A sum of squares for the XY model on an infinite chain with bonds up to third neighbours

Each site has a spin ½ with Pauli matrices X, Y, Z, and a string is a product of these. H is the sum of h over all shifts of the site numbers. Enclose the ground-state energy per site, e₀, for
  (a) h = 4X₁X₂ + X₁X₃ + X₁X₄ + 3Y₁Y₂ + Y₁Y₃ + Y₁Y₄
  (b) h = 3X₁X₂ − 2X₁X₃ + 3X₁X₄ + Y₁Y₂ − Y₁Y₃ − Y₁Y₄
  (c) h = −X₁X₂ − X₁X₃ − X₁X₄ − Y₁Y₂ − Y₁Y₃ − 3Y₁Y₄

Bounds are rounded outwards (lower ones down, upper ones up). Unless stated otherwise, percentages come from the rounded numbers as printed.

(a) Giving each term its own lowest eigenvalue, e₀ ≥ −11. The aim is to write the energy as a constant plus squares A†A, whose means cannot be negative. H is unchanged by shifts. Average the ground state over them, and write ≃ between operators that then have equal means. In A†A, two strings with real coefficients leave a cross term only if they commute, and a relative factor i reverses that. Take
  A₁ = 10 + 6X₁X₂ + 3X₂X₃ + 3Y₂Y₃ + Y₂Y₄ + 3Y₂Y₅ − 2iZ₁Y₂X₃
    A₁†A₁ = 168 + 120X₁X₂ + 60X₂X₃ + 60Y₂Y₃ + 20Y₂Y₄ + 60Y₂Y₅ + 36X₁X₃ − 18Z₂Z₃ + 12Z₁Z₂ + 6Y₃Y₄ + 18Y₃Y₅ − 12Z₁Z₃ + 6Y₄Y₅ ≃ 168 + 180X₁X₂ + 72Y₁Y₂ + 38Y₁Y₃ + 60Y₁Y₄ + 36X₁X₃ − 6Z₁Z₂ − 12Z₁Z₃
  A₂ = 5X₁ + 5X₃ + 12X₄ − iZ₂Y₃ + 3iY₃Z₄ + 2iZ₂Y₅ + 2iZ₃Y₅ + 6iZ₄Y₅
    A₂†A₂ = 248 + 50X₁X₃ + 120X₁X₄ + 120X₃X₄ + 18Z₂Z₃ − 6Z₃Z₄ + 52Y₃Y₅ + 72Y₃Y₄ + 144Y₄Y₅ + 18Z₂Z₄ ≃ 248 + 50X₁X₃ + 120X₁X₄ + 120X₁X₂ + 12Z₁Z₂ + 52Y₁Y₃ + 216Y₁Y₂ + 18Z₁Z₃
Let W = 2A₁†A₁ + A₂†A₂, and compare it with the energy term by term:
operator | coefficient in W | in 120h
X₁X₂ | 2·180 + 120 = 480 | 480
X₁X₃ | 2·36 + 50 = 122 | 120
X₁X₄ | 120 | 120
Y₁Y₂ | 2·72 + 216 = 360 | 360
Y₁Y₃ | 2·38 + 52 = 128 | 120
Y₁Y₄ | 2·60 = 120 | 120
Z₁Z₂ | 2·(−6) + 12 = 0 | 0
Z₁Z₃ | 2·(−12) + 18 = −6 | 0
1 | 2·168 + 248 = 584 | 0
So 120h ≃ W − 584 − 2X₁X₃ − 8Y₁Y₃ + 6Z₁Z₃. As ⟨W⟩ ≥ 0 and no string's mean exceeds 1 in size, e₀ ≥ (−584 − 2 − 8 − 6)/120 = −5.

For an upper bound, take the state (unnormalized, with Z = 1 on ↑), repeated every two sites:
  2|↑↑⟩ − 3|↑↓⟩ + 3|↓↑⟩ − 2|↓↓⟩ on sites 1 and 2, with ⟨X₁⟩ = 12/13, ⟨Y₁⟩ = ⟨Y₂⟩ = 0, ⟨X₂⟩ = −12/13, ⟨X₁X₂⟩ = −1, ⟨Y₁Y₂⟩ = −5/13
A term's mean is the product of its parts' means in the blocks. The terms of h and of its shift by 1 give e₀ ≤ [4·(−1) + (12/13)·(12/13) + (12/13)·(−12/13) + 3·(−5/13) + 4·(−12/13)·(12/13) + (−12/13)·(−12/13) + (−12/13)·(12/13)]/2 = −1447/338 ≤ −4.2810.

Hence −5 ≤ e₀ ≤ −4.2810, a gap of 17% of the trial energy's depth below the spectrum's mean (at 0). A ring of 12 sites gives −4.564 (uncertified). Of the unrounded lower bound's slack in that ring, in shares rounded to add up, the squares in turn hold 43%, 31%, and the leftover terms 26%.

(b) Term by term, e₀ ≥ −11. Average as before. Take
  A₁ = 5 − Y₁Y₃ − Y₁Y₄ − 2X₂X₄ + 3X₃X₄
    A₁² = 40 − 10Y₁Y₃ − 10Y₁Y₄ − 20X₂X₄ + 30X₃X₄ + 2Y₃Y₄ + 4Y₁X₂Y₃X₄ − 12X₂X₃ ≃ 40 − 10Y₁Y₃ − 10Y₁Y₄ − 20X₁X₃ + 18X₁X₂ + 2Y₁Y₂ + 4Y₁X₂Y₃X₄
  A₂ = 6 + 6X₁X₄ + 2Y₃Y₄ − iZ₁X₂Y₃
    A₂†A₂ = 77 + 72X₁X₄ + 24Y₃Y₄ − 12Y₁X₂Y₃X₄ ≃ 77 + 72X₁X₄ + 24Y₁Y₂ − 12Y₁X₂Y₃X₄
Let W = 3A₁² + A₂†A₂:
operator | in W | in 30h
X₁X₂ | 3·18 = 54 | 90
X₁X₃ | 3·(−20) = −60 | −60
X₁X₄ | 72 | 90
Y₁Y₂ | 3·2 + 24 = 30 | 30
Y₁Y₃ | 3·(−10) = −30 | −30
Y₁Y₄ | 3·(−10) = −30 | −30
Y₁X₂Y₃X₄ | 3·4 − 12 = 0 | 0
1 | 3·40 + 77 = 197 | 0
So 30h ≃ W − 197 + 36X₁X₂ + 18X₁X₄. Thus e₀ ≥ (−197 − 36 − 18)/30 = −251/30 ≥ −8.3667.

For an upper bound, take the uniform mixture with X₁X₂ = X₂X₃ = −1, repeated every two sites. Only products of the fixed strings have nonzero means, so ⟨X₁X₃⟩ = ⟨X₂X₄⟩ = 1, ⟨X₁X₄⟩ = ⟨X₂X₅⟩ = −1, ⟨Y₁Y₂⟩ = ⟨Y₁Y₃⟩ = ⟨Y₁Y₄⟩ = ⟨Y₂Y₃⟩ = ⟨Y₂Y₄⟩ = ⟨Y₂Y₅⟩ = 0. The terms of h and of its shift by 1 give e₀ ≤ [3·(−1) − 2 + 3·(−1) + 3·(−1) − 2 + 3·(−1)]/2 = −8.

Hence −8.3667 ≤ e₀ ≤ −8, a gap of 4.6% of the trial energy's depth below the spectrum's mean (at 0). A ring of 12 sites gives −8.054. The squares hold 52%, 44%, and the leftover terms 4%.

(c) Term by term, e₀ ≥ −8. Average as before. Take
  A₁ = 11 − 4Y₁Y₂ − 5X₂X₅ − 6Y₂Y₄ − 2iZ₁Y₃X₄
    A₁†A₁ = 202 − 88Y₁Y₂ − 110X₂X₅ − 132Y₂Y₄ + 48Y₁Y₄ − 16X₁Y₂Y₃X₄ + 24Z₁Y₂Y₃Z₄ ≃ 202 − 88Y₁Y₂ − 110X₁X₄ − 132Y₁Y₃ + 48Y₁Y₄ − 16X₁Y₂Y₃X₄ + 24Z₁Y₂Y₃Z₄
  A₂ = 7 − 6Y₁Y₄ − 2X₂X₄ − X₃X₄ − X₄X₅
    A₂² = 91 − 84Y₁Y₄ − 28X₂X₄ − 14X₃X₄ − 14X₄X₅ + 4X₂X₃ + 4X₂X₅ + 2X₃X₅ ≃ 91 − 84Y₁Y₄ − 26X₁X₃ − 24X₁X₂ + 4X₁X₄
  A₃ = 3 − 2X₁X₄ − 2Y₁Y₃ + iZ₁Y₂X₄
    A₃†A₃ = 18 − 12X₁X₄ − 12Y₁Y₃ − 4Y₁Y₂ + 4X₁Y₂Y₃X₄
  A₄ = 5X₁ − 5X₄ − 4iZ₁Y₂ + 3iY₃Z₄
    A₄†A₄ = 75 − 50X₁X₄ − 40Y₁Y₂ − 30Y₃Y₄ − 24Z₁Y₂Y₃Z₄ ≃ 75 − 50X₁X₄ − 70Y₁Y₂ − 24Z₁Y₂Y₃Z₄
Let W = A₁†A₁ + 7A₂² + 4A₃†A₃ + A₄†A₄:
operator | in W | in 180h
X₁X₂ | 7·(−24) = −168 | −180
X₁X₃ | 7·(−26) = −182 | −180
X₁X₄ | −110 + 7·4 + 4·(−12) − 50 = −180 | −180
Y₁Y₂ | −88 + 4·(−4) − 70 = −174 | −180
Y₁Y₃ | −132 + 4·(−12) = −180 | −180
Y₁Y₄ | 48 + 7·(−84) = −540 | −540
X₁Y₂Y₃X₄ | −16 + 4·4 = 0 | 0
Z₁Y₂Y₃Z₄ | 24 − 24 = 0 | 0
1 | 202 + 7·91 + 4·18 + 75 = 986 | 0
So 180h ≃ W − 986 − 12X₁X₂ + 2X₁X₃ − 6Y₁Y₂. Thus e₀ ≥ (−986 − 12 − 2 − 6)/180 = −503/90 ≥ −5.5889.

For an upper bound, take these blocks side by side, repeated every two sites:
  |↑⟩ − i|↓⟩ on site 1, with ⟨X₁⟩ = 0, ⟨Y₁⟩ = −1
  |↑⟩ − i|↓⟩ on site 2, with ⟨X₂⟩ = 0, ⟨Y₂⟩ = −1
The terms of h and of its shift by 1 give e₀ ≤ [−(−1)·(−1) − (−1)·(−1) − 3·(−1)·(−1) − (−1)·(−1) − (−1)·(−1) − 3·(−1)·(−1)]/2 = −5.

Hence −5.5889 ≤ e₀ ≤ −5, a gap of 12% of the trial energy's depth below the spectrum's mean (at 0). A ring of 12 sites gives −5.117. The squares hold 25%, 46%, 8%, 5%, and the leftover terms 16%.